Is there a gap in a qubit chain with the move 101 ↔ 110?

Each site of an infinite chain has the states |0⟩, |1⟩, and H = Σhᵢ, where hᵢ acts on 3 consecutive sites as 3P₁ + P₂, with orthogonal projectors on
P₁: |101⟩ − |110⟩
P₂: the span of |001⟩, |011⟩
Bound Δ, the infimum of the positive spectrum over all finite defects and domain walls between zero-energy states.

All bounds are rounded outwards (lower ones down, upper ones up). The percentage width comes from the printed bounds, as does the percentage after “at least”, which is rounded down.

The moves conserve the count N(1). Up to period 3, the repeating patterns on which no term acts are 0 and 1.

Upper bounds. H maps a finite defect in such patterns only to other shapes and positions of it, and any positive level among these is at least Δ. A search of hundreds of defects for low levels gave these examples:
- …000 111… cannot move. On it H = 2.
- …000 11 000… and …000 101 000… form a closed class, which stays in place. On it 2H = [[7,−3], [−3,5]]. Here the lowest level is (6 − √10)/2 ≤ 1.419.
- …000 1 000… cannot move. On it H = 1.
- …111 000… reaches more than 1000 shapes. Keeping 3, 10, 40, 200, 1000 of them, always adding the narrowest neighbour (widths up to 3, 5, 7, 10, 12), and minimizing ⟨H²⟩/⟨H⟩, which ignores zero modes, gives Δ ≤ 0.681, 0.411, 0.3728, 0.370595, 0.370575.

On 4 sites, h₁+h₂ splits the strings on which it acts into connected classes:
0001 (and 3 more with this spectrum): 1
0011: 2
0101 0110: [[3,−3], [−3,5]]/2, characteristic polynomial 2x² − 8x + 3, eigenvalues (4 − √10)/2, (4 + √10)/2
1010 1100: [[3,−3], [−3,3]]/2, eigenvalues 0, 3
1011 1101 1110: [[5,−3,0], [−3,6,−3], [0,−3,3]]/2, characteristic polynomial 4x³ − 28x² + 45x − 9, eigenvalues 0.233, 2.05, 4.72

On 5 sites, h₁+h₂+h₃ has these classes:
00001 (and 6 more with this spectrum): 1
00011 (and 2 more with this spectrum): 2
00101 00110: [[5,−3], [−3,7]]/2, characteristic polynomial 2x² − 12x + 13, eigenvalues (6 − √10)/2, (6 + √10)/2
01010 01100: [[3,−3], [−3,5]]/2, characteristic polynomial 2x² − 8x + 3, eigenvalues (4 − √10)/2, (4 + √10)/2
01011 01101 01110: [[5,−3,0], [−3,8,−3], [0,−3,5]]/2, eigenvalues 1, 5/2, 11/2
10100 11000: [[3,−3], [−3,3]]/2, eigenvalues 0, 3
10101 10110 11001 11010 11100: [[6,−3,−3,0,0], [−3,8,0,−3,0], [−3,0,5,0,0], [0,−3,0,6,−3], [0,0,0,−3,3]]/2, characteristic polynomial 16x⁵ − 224x⁴ + 1084x³ − 2136x² + 1521x − 270, eigenvalues 0.261, 0.971, 2.72, 4.12, …
10111 11011 11101 11110: [[5,−3,0,0], [−3,8,−3,0], [0,−3,6,−3], [0,0,−3,3]]/2, characteristic polynomial 2x⁴ − 22x³ + 74x² − 81x + 18, eigenvalues 0.295, 1.56, 3.42, 5.72

Lower bounds. Let εₘ be the least nonzero level of m consecutive terms with open ends. Terms more than 2 apart commute, so their products are ≥ 0, and ‖h‖ ≤ 3. Squaring the block and adding its translates, as Knabe did, then gives Δ ≥ (mεₘ − 2² × 3)/(m − 2), which no length below makes positive. More flexibly, a semidefinite program makes Σᵢⱼhᵢhⱼ/(m − |i − j|) − γΣhᵢ/m + Y⊗1 − 1⊗Y ≥ 0 on the block, where Y acts on the excited states of m − 1 terms, within each class of strings that they connect. Over all translates Y cancels and only distant products are missing, so H² ≥ γH and Δ ≥ γ.
m | largest matrix | εₘ ≥ | in the class of | unknowns in Y | γ | seconds
3 | 5 | 0.2614 | 10101 | 15 | fails (≈ −0.12) | 0.03
4 | 9 | 0.2614 | 101010 | 48 | 0.347 | 0.1
5 | 14 | 0.2614 | 1010100 | 139 | 0.3663 | 0.3
6 | 28 | 0.2614 | 10101000 | 419 | 0.36967 | 0.7
7 | 48 | 0.2614 | 101010000 | 1281 | 0.37039 | 2
8 | 90 | 0.2614 | 1010100000 | 4153 | 0.370537 | 15
9 | 165 | 0.2614 | 10101000000 | – | not run | 0.3

What mattered at m = 7. Each version of that inequality is limited by a worst block state (uncertified), whose products at distance 0, 1, … add up to about the best γ, in units of its energy. With Y = 0 it has 44, 46, 10, ≈0, ≈0, ≈0, ≈0% of its energy on successive terms, whereas Y forces equal shares.
version | % of its energy in the leading parts of h | products by distance | γ
Y = 0 | P₁: 62, P₂: 38 | 2.239, −1.356, −1.060, ≈0, ≈0, ≈0, ≈0 | none
no products beyond distance 2 | P₁: 81, P₂: 19 | 2.629, −2.015, −0.341 | 0.273
full | P₁: 75, P₂: 25 | 2.510, −2.066, −0.136, 0.050, 0.010, 0.002, 0.0004 | 0.37039

So 0.370537 ≤ Δ ≤ 0.370575, a width of 0.010% of the upper bound. The level ε₉ ≤ 0.2615, with 32, 52, 16, ≈0, ≈0, ≈0, ≈0, ≈0, ≈0% of its energy on successive terms, lies at least 29% below Δ: the ends put it inside the bulk gap.